Power iteration with two-sided bounds for a lattice exciton on a triangular prism

The bonds ⟨ij⟩ are 1–2, 1–3, 1–4, 2–3, 2–5, 3–6, 4–5, 4–6, 5–6. An electron hops with amplitude −t and a hole with −t′. They have energy U on the same site and V on bonded sites. Enclose the lowest eigenvalue E₀ for
  (a) t = 1 on 1–4, 2–5, 3–6 and 2 elsewhere; t′ = 2; U = −4; V = −2
  (b) t = 1; t′ = 1 on 1–4, 2–5, 3–6 and 2 elsewhere; U = −4; V = −2
  (c) t = 3; t′ = 1; U = −12; V = −2
  (d) t = 1; t′ = 1; U = −4; V = 0

Bounds are rounded outwards (lower ones down, upper ones up). Percentages come from the rounded numbers as printed.

(a) Let ψ depend on the particles' sites, in the order named. No off-diagonal element is positive, so by Perron–Frobenius some ground state is nonnegative and has every symmetry. Up to the site permutations (1 5 3 4 2 6) and (1 2)(4 5), the amplitudes (with their weights) are ψ₁ on [1,1] (6), ψ₂ on [1,2] (12), ψ₃ on [1,4] (6), ψ₄ on [1,5] (12). The weight w counts the configurations that share an amplitude. H is symmetric for the squared norm Σ wψ², and ⟨H⟩ = Σ wψ(Hψ)/Σ wψ². On the amplitudes, H acts as
  (Hψ)₁ = −4ψ₁ − 8ψ₂ − 3ψ₃
  (Hψ)₂ = −4ψ₁ − 6ψ₂ − 3ψ₄
  (Hψ)₃ = −3ψ₁ − 2ψ₃ − 8ψ₄
  (Hψ)₄ = −3ψ₂ − 4ψ₃ − 4ψ₄

For any positive ψ, E₀ lies between the least and the greatest ratio Hψ/ψ (Collatz–Wielandt), taken entry by entry. A well-chosen constant minus H amplifies the ground state. Apply −1 − H repeatedly, removing common factors. Each row gives valid bounds, rounded outwards, with the first entry that sets each, and the best are kept:
ψ | Hψ | least ratio | greatest ratio
(1, 1, 1, 1) | (−15, −13, −13, −11) | −15.0000 (ψ₁) | −11.0000 (ψ₄)
(7, 6, 6, 5) | (−94, −79, −73, −62) | −13.4286 (ψ₁) | −12.1666 (ψ₃)
(87, 73, 67, 57) | (−1133, −957, −851, −715) | −13.1096 (ψ₂) | −12.5438 (ψ₄)
(523, 442, 392, 329) | (−6804, −5731, −4985, −4210) | −13.0096 (ψ₁) | −12.7168 (ψ₃)
The last ψ has ⟨H⟩ = −80093976/6206418 ≤ −12.9050.

Hence −13.0096 ≤ E₀ ≤ −12.9050, a gap of 1.2% of the trial energy's depth below the best unsymmetrized configuration (at −4). Numerically (uncertified) E₀ ≈ −12.9068, so the lower bound has 98% of the slack.

(b) Now
  (Hψ)₁ = −4ψ₁ − 6ψ₂ − 2ψ₃
  (Hψ)₂ = −3ψ₁ − 5ψ₂ − 2ψ₄
  (Hψ)₃ = −2ψ₁ − 2ψ₃ − 6ψ₄
  (Hψ)₄ = −2ψ₂ − 3ψ₃ − 3ψ₄

Apply −1 − H repeatedly:
ψ | Hψ | least ratio | greatest ratio
(1, 1, 1, 1) | (−12, −10, −10, −8) | −12.0000 (ψ₁) | −8.0000 (ψ₄)
(11, 9, 9, 7) | (−116, −92, −82, −66) | −10.5455 (ψ₁) | −9.1111 (ψ₃)
(105, 83, 73, 59) | (−1064, −848, −710, −562) | −10.2169 (ψ₂) | −9.5254 (ψ₄)
(959, 765, 637, 503) | (−9700, −7708, −6210, −4950) | −10.1148 (ψ₁) | −9.7488 (ψ₃)
The last ψ has ⟨H⟩ = −180186060/18011508 ≤ −10.0039.

Hence −10.1148 ≤ E₀ ≤ −10.0039, a gap of 1.8% of the trial energy's depth below the best unsymmetrized configuration (at −4). Numerically E₀ ≈ −10.0081, so the lower bound has 96% of the slack.

(c) Now
  (Hψ)₁ = −12ψ₁ − 8ψ₂ − 4ψ₃
  (Hψ)₂ = −4ψ₁ − 6ψ₂ − 4ψ₄
  (Hψ)₃ = −4ψ₁ − 2ψ₃ − 8ψ₄
  (Hψ)₄ = −4ψ₂ − 4ψ₃ − 4ψ₄

Apply −3 − H repeatedly:
ψ | Hψ | least ratio | greatest ratio
(1, 1, 1, 1) | (−24, −14, −14, −12) | −24.0000 (ψ₁) | −12.0000 (ψ₄)
(21, 11, 11, 9) | (−384, −186, −178, −124) | −18.2858 (ψ₁) | −13.7777 (ψ₄)
(321, 153, 145, 97) | (−5656, −2590, −2350, −1580) | −17.6200 (ψ₁) | −16.2068 (ψ₃)
The last ψ has ⟨H⟩ = −19532316/1138212 ≤ −17.1605.

Hence −17.6200 ≤ E₀ ≤ −17.1605, a gap of 8.9% of the trial energy's depth below the best unsymmetrized configuration (at −12). Numerically E₀ ≈ −17.1903, so the lower bound has 94% of the slack.

(d) Now
  (Hψ)₁ = −4ψ₁ − 4ψ₂ − 2ψ₃
  (Hψ)₂ = −2ψ₁ − 2ψ₂ − 2ψ₄
  (Hψ)₃ = −2ψ₁ − 4ψ₄
  (Hψ)₄ = −2ψ₂ − 2ψ₃ − 2ψ₄

Apply −H repeatedly:
ψ | Hψ | least ratio | greatest ratio
(1, 1, 1, 1) | (−10, −6, −6, −6) | −10.0000 (ψ₁) | −6.0000 (ψ₂)
(5, 3, 3, 3) | (−38, −22, −22, −18) | −7.6000 (ψ₁) | −6.0000 (ψ₄)
(19, 11, 11, 9) | (−142, −78, −74, −62) | −7.4737 (ψ₁) | −6.7272 (ψ₃)
(71, 39, 37, 31) | (−514, −282, −266, −214) | −7.2395 (ψ₁) | −6.9032 (ψ₄)
(257, 141, 133, 107) | (−1858, −1010, −942, −762) | −7.2296 (ψ₁) | −7.0827 (ψ₃)
The last ψ has ⟨H⟩ = −6304080/878388 ≤ −7.1768.

Hence −7.2296 ≤ E₀ ≤ −7.1768, a gap of 1.7% of the trial energy's depth below the best unsymmetrized configuration (at −4). Numerically E₀ ≈ −7.1775, so the lower bound has 99% of the slack.